Anticommuting sets for a compass model in a field on an infinite decorated chain of four sites per cell

Each site has a spin ½ with Pauli matrices X, Y, Z, and a string is a product of these. H is the sum of h over all shifts of the site numbers by multiples of 4. Enclose the ground-state energy per cell, e₀, for
  (a) h = −Y₁Y₂ + 3X₁X₄ + 3X₂X₃ − Z₂Z₄ + 3X₂X₆ − Z₁ − Z₂ − Z₃ − Z₄
  (b) h = 3Y₁Y₂ + 3Z₁Z₄ + 4Z₂Z₃ + 3X₂X₄ + 4X₂X₆ − X₁ − 2X₂ − 2X₃ − X₄
  (c) h = −Y₁Y₂ − X₁X₄ − X₂X₃ − 3Z₂Z₄ − 3X₂X₆ − Z₁ − Z₂ − 2Z₃ − Z₄

Bounds are rounded outwards (lower ones down, upper ones up). Percentages come from the rounded numbers as printed.

(a) Giving each term its own lowest eigenvalue, e₀ ≥ −15. After averaging the state over shifts, a string and its shifts have the same mean. These terms anticommute:
  Y₁Y₂ with X₁X₄, X₂X₃, Z₂Z₄, X₂X₆, Z₁, Z₂
  X₁X₄ with Z₂Z₄, Z₁, Z₄
  X₂X₃ with Z₂Z₄, Z₂, Z₃
  Z₂Z₄ with X₂X₆
  X₂X₆ with Z₂, Y₅Y₆, Z₆Z₈, Z₆
A sum Σ aP of mutually anticommuting strings squares to Σ a², so it is at least −√(Σ a²). Splitting the terms into such groups,
  −Y₁Y₂ − Z₂Z₄ + 3X₂X₆ ≥ −√(1 + 1 + 9) = −√11
  3X₂X₃ − Z₃ ≥ −√(9 + 1) = −√10
  3X₁X₄ − Z₄ ≥ −√(9 + 1) = −√10
  −Z₁ − Z₂ ≥ −2 (term by term)
and e₀ ≥ −2 − 2√10 − √11 ≥ −11.6412.

Putting a = ⟨P⟩ gives Σ⟨P⟩² ≤ 1 on any such set. These inequalities can be added with weights, even where the sets overlap. The weighted sets
  2 × {Y₁Y₂, X₂X₃, Z₂}
  4 × {X₂X₃, Z₃}
  3 × {Y₁Y₂, X₁X₄, Z₁}
  3 × {X₁X₄, Z₄}
  4 × {Y₁Y₂, Z₂Z₄, X₂X₆}
  2 × {Y₁Y₂, X₂X₆, Z₂}
add up to 11⟨Y₁Y₂⟩² + 6⟨X₁X₄⟩² + 6⟨X₂X₃⟩² + 4⟨Z₂Z₄⟩² + 6⟨X₂X₆⟩² + 3⟨Z₁⟩² + 4⟨Z₂⟩² + 4⟨Z₃⟩² + 3⟨Z₄⟩² ≤ 18. By Cauchy–Schwarz, with each squared coupling divided by its coefficient in that sum,
  ⟨h⟩² ≤ 18·(1/11 + 9/6 + 9/6 + 1/4 + 9/6 + 1/3 + 1/4 + 1/4 + 1/3) = 2379/22,
so e₀ ≥ −10.3989.

For an upper bound, start from the uniform mixture with X₂X₃ = X₁X₄ = X₂X₆ = −1, repeated every four sites. With c = cos θ and s = sin θ, U = exp(iθG/2) has U†PU = cP + i·sPG if P anticommutes with G. Apply U, with all its repeats, in turn for
  G = Y₁X₄, c₁ = 24/25, s₁ = −7/25
  G = X₂Y₃, c₂ = 24/25, s₂ = −7/25
  G = X₁Y₄, c₃ = 24/25, s₃ = −7/25
Only products of the fixed strings have nonzero means in the starting state, so ⟨Y₁Y₂⟩ = ⟨Z₂Z₄⟩ = ⟨Z₂⟩ = 0, ⟨X₁X₄⟩ = −c₁c₃ = −576/625, ⟨X₂X₃⟩ = −c₂ = −24/25, ⟨X₂X₆⟩ = −1, ⟨Z₁⟩ = −s₁c₃ = 168/625, ⟨Z₃⟩ = −s₂ = 7/25, ⟨Z₄⟩ = −c₁s₃ = 168/625. This gives ⟨h⟩ = 3·(−576/625) + 3·(−24/25) + 3·(−1) − 168/625 − 7/25 − 168/625 = −9.4624.

Hence −10.3989 ≤ e₀ ≤ −9.4624, a gap of 9.9% of the trial energy's depth below the spectrum's mean (at 0). A ring of 12 sites, which the trial state does not fit, gives −8.463 (uncertified).

(b) Term by term, e₀ ≥ −23. These terms anticommute:
  Y₁Y₂ with Z₁Z₄, Z₂Z₃, X₂X₄, X₂X₆, X₁, X₂
  Z₁Z₄ with X₂X₄, X₁, X₄
  Z₂Z₃ with X₂X₄, X₂X₆, X₂, X₃
  X₂X₆ with Y₅Y₆, Z₆Z₇
Grouping the terms,
  3Y₁Y₂ + 4Z₂Z₃ + 4X₂X₆ ≥ −√(9 + 16 + 16) = −√41
  3X₂X₄ + 3Z₁Z₄ ≥ −√(9 + 9) = −3√2
  −X₁ − 2X₂ − 2X₃ − X₄ ≥ −6 (term by term)
and e₀ ≥ −6 − 3√2 − √41 ≥ −16.6458.

The weighted sets
  2 × {Y₁Y₂, Z₂Z₃, X₂}
  2 × {Z₂Z₃, X₃}
  1 × {Y₁Y₂, Z₁Z₄, X₁}
  3 × {Y₁Y₂, Z₁Z₄, X₂X₄}
  1 × {Z₁Z₄, X₄}
  4 × {Y₁Y₂, Z₂Z₃, X₂X₆}
add up to 10⟨Y₁Y₂⟩² + 5⟨Z₁Z₄⟩² + 8⟨Z₂Z₃⟩² + 3⟨X₂X₄⟩² + 4⟨X₂X₆⟩² + ⟨X₁⟩² + 2⟨X₂⟩² + 2⟨X₃⟩² + ⟨X₄⟩² ≤ 13. By Cauchy–Schwarz,
  ⟨h⟩² ≤ 13·(9/10 + 9/5 + 16/8 + 9/3 + 16/4 + 1 + 4/2 + 4/2 + 1) = 2301/10,
so e₀ ≥ −15.1691.

For an upper bound, start from the uniform mixture with X₁ = X₃ = 1, X₂X₄ = X₂X₆ = −1, repeated every four sites. Apply U, with all its repeats, in turn for
  G = Y₁Z₄, c₁ = 4/5, s₁ = −3/5
  G = Z₂Y₃, c₂ = 24/25, s₂ = −7/25
  G = Y₁Z₂X₄, c₃ = 40/41, s₃ = −9/41
Then ⟨Y₁Y₂⟩ = c₁c₂s₃ = −864/5125, ⟨Z₁Z₄⟩ = s₁ = −3/5, ⟨Z₂Z₃⟩ = s₂ = −7/25, ⟨X₂X₄⟩ = −c₁c₂c₃ = −768/1025, ⟨X₂X₆⟩ = −c₂²c₃² = −36864/42025, ⟨X₁⟩ = c₁c₃ = 32/41, ⟨X₂⟩ = ⟨X₄⟩ = 0, ⟨X₃⟩ = c₂ = 24/25. This gives ⟨h⟩ = 3·(−864/5125) + 3·(−3/5) + 4·(−7/25) + 3·(−768/1025) + 4·(−36864/42025) − 32/41 − 2·(24/25) ≤ −11.8828.

Hence −15.1691 ≤ e₀ ≤ −11.8828, a gap of 28% of the trial energy's depth below the spectrum's mean (at 0). A ring of 12 sites, which the trial state does not fit, gives −10.539.

(c) Term by term, e₀ ≥ −14. These terms anticommute:
  Y₁Y₂ with X₁X₄, X₂X₃, Z₂Z₄, X₂X₆, Z₁, Z₂
  X₁X₄ with Z₂Z₄, Z₁, Z₄
  X₂X₃ with Z₂Z₄, Z₂, Z₃
  Z₂Z₄ with X₂X₆
  X₂X₆ with Z₂, Y₅Y₆, Z₆Z₈, Z₆
Grouping the terms,
  −Y₁Y₂ − 3Z₂Z₄ − 3X₂X₆ ≥ −√(1 + 9 + 9) = −√19
  −X₂X₃ − 2Z₃ ≥ −√(1 + 4) = −√5
  −X₁X₄ − Z₄ ≥ −√(1 + 1) = −√2
  −Z₁ − Z₂ ≥ −2 (term by term)
and e₀ ≥ −2 − √2 − √5 − √19 ≥ −10.0092.

The weighted sets
  4 × {X₂X₃, Z₃}
  2 × {Y₁Y₂, X₁X₄, Z₁}
  2 × {X₁X₄, Z₄}
  7 × {Y₁Y₂, Z₂Z₄, X₂X₆}
  2 × {Y₁Y₂, X₂X₆, Z₂}
add up to 11⟨Y₁Y₂⟩² + 4⟨X₁X₄⟩² + 4⟨X₂X₃⟩² + 7⟨Z₂Z₄⟩² + 9⟨X₂X₆⟩² + 2⟨Z₁⟩² + 2⟨Z₂⟩² + 4⟨Z₃⟩² + 2⟨Z₄⟩² ≤ 17. By Cauchy–Schwarz,
  ⟨h⟩² ≤ 17·(1/11 + 1/4 + 1/4 + 9/7 + 9/9 + 1/2 + 1/2 + 4/4 + 1/2) = 7038/77,
so e₀ ≥ −9.5605.

For an upper bound, take these blocks side by side (unnormalized, with Z = 1 on ↑), repeated every four sites:
  6|↑↑↑⟩ − 3|↑↓↑⟩ + |↓↑↓⟩ − |↓↓↓⟩ on sites 1, 2 and 4, with ⟨Z₁⟩ = ⟨Z₄⟩ = 43/47, ⟨X₂⟩ = −38/47, ⟨Z₂⟩ = ⟨Z₂Z₄⟩ = 27/47, ⟨X₁X₄⟩ = 18/47, ⟨Y₁Y₂⟩ = 0
  5|↑⟩ − |↓⟩ on site 3, with ⟨X₃⟩ = −5/13, ⟨Z₃⟩ = 12/13
A term's mean is the product of its parts' means in the blocks. This gives ⟨h⟩ = −18/47 − (−38/47)·(−5/13) − 3·(27/47) − 3·(−38/47)·(−38/47) − 43/47 − 27/47 − 2·(12/13) − 43/47 ≤ −8.6288.

Hence −9.5605 ≤ e₀ ≤ −8.6288, a gap of 11% of the trial energy's depth below the spectrum's mean (at 0). A ring of 12 sites gives −9.054 (uncertified).